Binary alloy on the square lattice, with V₁, V₂ and W

The infinite square lattice consists of the integer points (x, y), with metric R² = x² + y². Each site has an occupation n = 0 or 1, and H = Σ V nᵢnⱼ + Σ W nᵢnⱼnₖ, counting each pair once, with couplings labelled by symmetry class. A solute atom has n = 1, and a host atom n = 0. W acts on every image of the right triangle (0,0), (1,0), (0,1) (4 per site).

class | R² | example | pairs per site
1 | 1 | (0,0) to (1,0) | 2
2 | 2 | (0,0) to (1,1) | 2

Bound the least energy per site E₀ at each concentration θ from 0 to 1, for (V₁, V₂, W) = (4, 1, 1), (4, 4, −1), (8, −3, 2), (12, 7, 3), (5, −2, −1), (−8, 4, 1), (8, 2, −3) and (10, 6, −5).

With spatial averages θ = ⟨n⟩, P = ⟨nᵢnⱼ⟩ and T = ⟨nᵢnⱼnₖ⟩, the energy per site is E = 2V₁P₁ + 2V₂P₂ + 4WT. An inequality that holds in every state of a small cluster can be averaged over all the cluster's symmetry images. That makes it a linear constraint on these moments in any configuration, periodic or not. Below, a, b, c, … are the values on a cluster's sites, in order, and brackets give the classes of their pairs. Coexisting domains of two structures attain the chord between their points (θ, E). Kanamori's method proves a chord to be E₀ by writing E minus the chord as a sum of nonnegative terms.

For (4, 1, 1), E = 8P₁ + 2P₂ + 4T. A search of periodic cells suggests these structures, with moments (θ, P₁, P₂, T):
I: the pure host; (0, 0, 0, 0); E = 0
II: solute atoms only at (0,0), with periods (2,0), (0,2) (4-site 2×2 cell); (1/4, 0, 0, 0); E = 0
III: solute atoms only where x + y ≡ 0 mod 2 (2-site √2×√2 cell); (1/2, 0, 1/2, 0); E = 1
IV: host atoms only at (0,0), with periods (2,0), (0,2) (4-site 2×2 cell); (3/4, 1/2, 1/2, 1/4); E = 6
V: the pure solute; (1, 1, 1, 1); E = 14

Chord I–II is exact, as E = 8P₁ + 2P₂ + 4T ≥ 0.
On the square a (0,0), b (1,0), c (0,1), d (1,1) [ab, ac, bd, cd in class 1; ad, bc in 2], the integer N = a+b+c+d has ⟨N⟩ = 4θ and ⟨N²⟩ = 4θ + 8P₁ + 4P₂, so (N−1)(N−2) ≥ 0 gives L₁ = 1 − 4θ + 4P₁ + 2P₂ ≥ 0.
Chord II–III is exact, as E − (4θ − 1) = L₁ + 4P₁ + 4T ≥ 0.
On the right triangle a (0,0), b (1,0), c (0,1) [ab, ac in 1; bc in 2; abc in T], ⟨b(1−a)(1−c) + c(1−a)(1−b)⟩ = 2θ − 2P₁ − 2P₂ + 2T, so L₂ = θ − P₁ − P₂ + T ≥ 0.
On the sites of L₁, N = a+b+c+d has ⟨N⟩ = 4θ and ⟨N²⟩ = 4θ + 8P₁ + 4P₂, so (N−2)(N−3) ≥ 0 gives L₃ = 3 − 8θ + 4P₁ + 2P₂ ≥ 0.
Chord III–IV is exact, as E − (20θ − 9) = 4L₂ + 3L₃ ≥ 0.
On (0,0), (1,1) [in class 2], L₄ = ⟨(1−a)(1−b)⟩ = 1 − 2θ + P₂ ≥ 0.
On (0,0), (1,0) [in class 1], L₅ = ⟨(1−a)(1−b)⟩ = 1 − 2θ + P₁ ≥ 0.
Chord IV–V is exact, as E − (32θ − 18) = 4L₂ + 6L₄ + 12L₅ ≥ 0.

The formation energies E − 14θ are −7/2 (II), −6 (III) and −9/2 (IV). A linear program at fixed θ also bounds E₀, starting from the range that the one-site moment leaves each term alone (Fréchet's inequalities). The table gives its bound at the θ of II, III and IV as larger clusters are admitted, and the worst gap there, relative to the 2 by which III beats a random arrangement with the same θ, which has E = 3.

θ | 1/4 | 1/2 | 3/4 | gap
each term alone (Fréchet) | 0 | 0 | 6 | 50%
plus L on ≤ 3 sites | 0 | 0 | 6 | 50%
plus L on ≤ 4 sites | 0 | 1 | 6 | 0

For (4, 4, −1), E = 8P₁ + 8P₂ − 4T. The candidates are:
I: θ = 0, E = 0
II: θ = 1/4, E = 0
VI: solute atoms only where y ≡ 0 mod 2 (2-site cell); (1/2, 1/4, 0, 0); E = 2
V: θ = 1, E = 12

On (0,0), (1,0), (0,1) [bc in class 2; abc in T], L₆ = ⟨bc(1−a)⟩ = P₂ − T ≥ 0.
Chord I–II is exact, as E = 4L₆ + 8P₁ + 4P₂ ≥ 0.
Chord II–VI is exact, as E − (8θ − 2) = 2L₁ + 4L₆ ≥ 0.
On the sites of L₂, L₇ = ⟨(1−a)(1−b)(1−c)⟩ = 1 − 3θ + 2P₁ + P₂ − T ≥ 0.
Chord VI–V is exact, as E − (20θ − 8) = 4L₄ + 4L₇ ≥ 0.
The formation energies E − 12θ are −3 (II) and −4 (VI).

For (8, −3, 2), E = 16P₁ − 6P₂ + 8T. The candidates are:
I: θ = 0, E = 0
III: θ = 1/2, E = −3
IV: θ = 3/4, E = 7
V: θ = 1, E = 18

Chord I–III is exact, as E + 6θ = 6L₂ + 22P₁ + 2T ≥ 0.
Chord III–IV is exact, as E − (40θ − 23) = 8L₂ + L₃ + 20L₅ ≥ 0.
Chord IV–V is exact, as E − (44θ − 26) = 8L₂ + 2L₄ + 24L₅ ≥ 0.
The formation energies E − 18θ are −12 (III) and −13/2 (IV).

For (12, 7, 3), E = 24P₁ + 14P₂ + 12T. The candidates are:
I: θ = 0, E = 0
II: θ = 1/4, E = 0
VI: θ = 1/2, E = 6
IV: θ = 3/4, E = 22
V: θ = 1, E = 50

Chord I–II is exact, as E = 24P₁ + 14P₂ + 12T ≥ 0.
Chord II–VI is exact, as E − (24θ − 6) = 6L₁ + 2P₂ + 12T ≥ 0.
On the square a (0,0), b (1,0), c (0,1), d (1,1), add these lines, whose means follow the arrows:
  a + b + c + d → 4θ
  −2(ab + ac + bd + cd) → −8P₁
  −2(ad + bc) → −4P₂
  3(abc + abd + acd + bcd) → 12T
Over 2⁴ states the least sum is 0, so L₈ = θ − 2P₁ − P₂ + 3T ≥ 0.
Chord VI–IV is exact, as E − (64θ − 26) = 8L₃ + 2L₄ + 4L₈ ≥ 0.
Chord IV–V is exact, as E − (112θ − 62) = 12L₂ + 26L₄ + 36L₅ ≥ 0.
The formation energies E − 50θ are −25/2 (II), −19 (VI) and −31/2 (IV).

For (5, −2, −1), E = 10P₁ − 4P₂ − 4T. The candidates are:
I: θ = 0, E = 0
III: θ = 1/2, E = −2
V: θ = 1, E = 2

On (0,0), (1,0), (0,1) [ab, ac in class 1; abc in T], ⟨ab(1−c) + ac(1−b)⟩ = 2P₁ − 2T, so L₉ = P₁ − T ≥ 0.
Chord I–III is exact, as E + 4θ = 4L₂ + 8L₉ + 6P₁ ≥ 0.
Chord III–V is exact, as E − (8θ − 6) = 4L₂ + 6L₅ + 8L₉ ≥ 0.

For (−8, 4, 1), E = −16P₁ + 8P₂ + 4T. The candidates are:
I: θ = 0, E = 0
VI: θ = 1/2, E = −4
V: θ = 1, E = −4

On the sites of L₉, L₁₀ = ⟨a(1−b)(1−c)⟩ = θ − 2P₁ + T ≥ 0.
Chord I–VI is exact, as E + 8θ = 4L₆ + 8L₁₀ + 4P₂ ≥ 0.
Chord VI–V is exact, as E + 4 = 4L₄ + 4L₆ + 8L₁₀ ≥ 0.
At θ = 1/2 the linear program's bound, with Fréchet's inequalities always kept, drops from −4 to −6 without L₆ and −5 without L₁₀. No other single L matters there.

For (8, 2, −3), E = 16P₁ + 4P₂ − 12T. The candidates are:
I: θ = 0, E = 0
II: θ = 1/4, E = 0
III: θ = 1/2, E = 2
V: θ = 1, E = 8

Chord I–II is exact, as E = 4L₆ + 8L₉ + 8P₁ ≥ 0.
On the sites of L₈, add:
  −4(a + b + c + d) → −16θ
  4(ab + ac + bd + cd) → 16P₁
  4(ad + bc) → 8P₂
  −3(abc + abd + acd + bcd) → −12T
Over 2⁴ states the least sum is −4, so L₁₁ = 1 − 4θ + 4P₁ + 2P₂ − 3T ≥ 0.
Chord II–III is exact, as E − (8θ − 2) = (2/3)L₁ + 8L₉ + (4/3)L₁₁ ≥ 0.
Chord III–V is exact, as E − (12θ − 4) = 2L₅ + 6L₉ + 2L₁₁ ≥ 0.
The formation energies E − 8θ are −2 (II) and −2 (III).

For (10, 6, −5), E = 20P₁ + 12P₂ − 20T. The candidates are:
I: θ = 0, E = 0
II: θ = 1/4, E = 0
V: θ = 1, E = 12

Chord I–II is exact, as E = 12L₆ + 8L₉ + 12P₁ ≥ 0.
Chord II–V is exact, as E − (16θ − 4) = 4L₆ + 4L₉ + 4L₁₁ ≥ 0.
At θ = 1/4 the linear program's bound drops from 0 to −3/4 without L₉. No other single L matters there.

The searches whose results were kept took 0.4 s.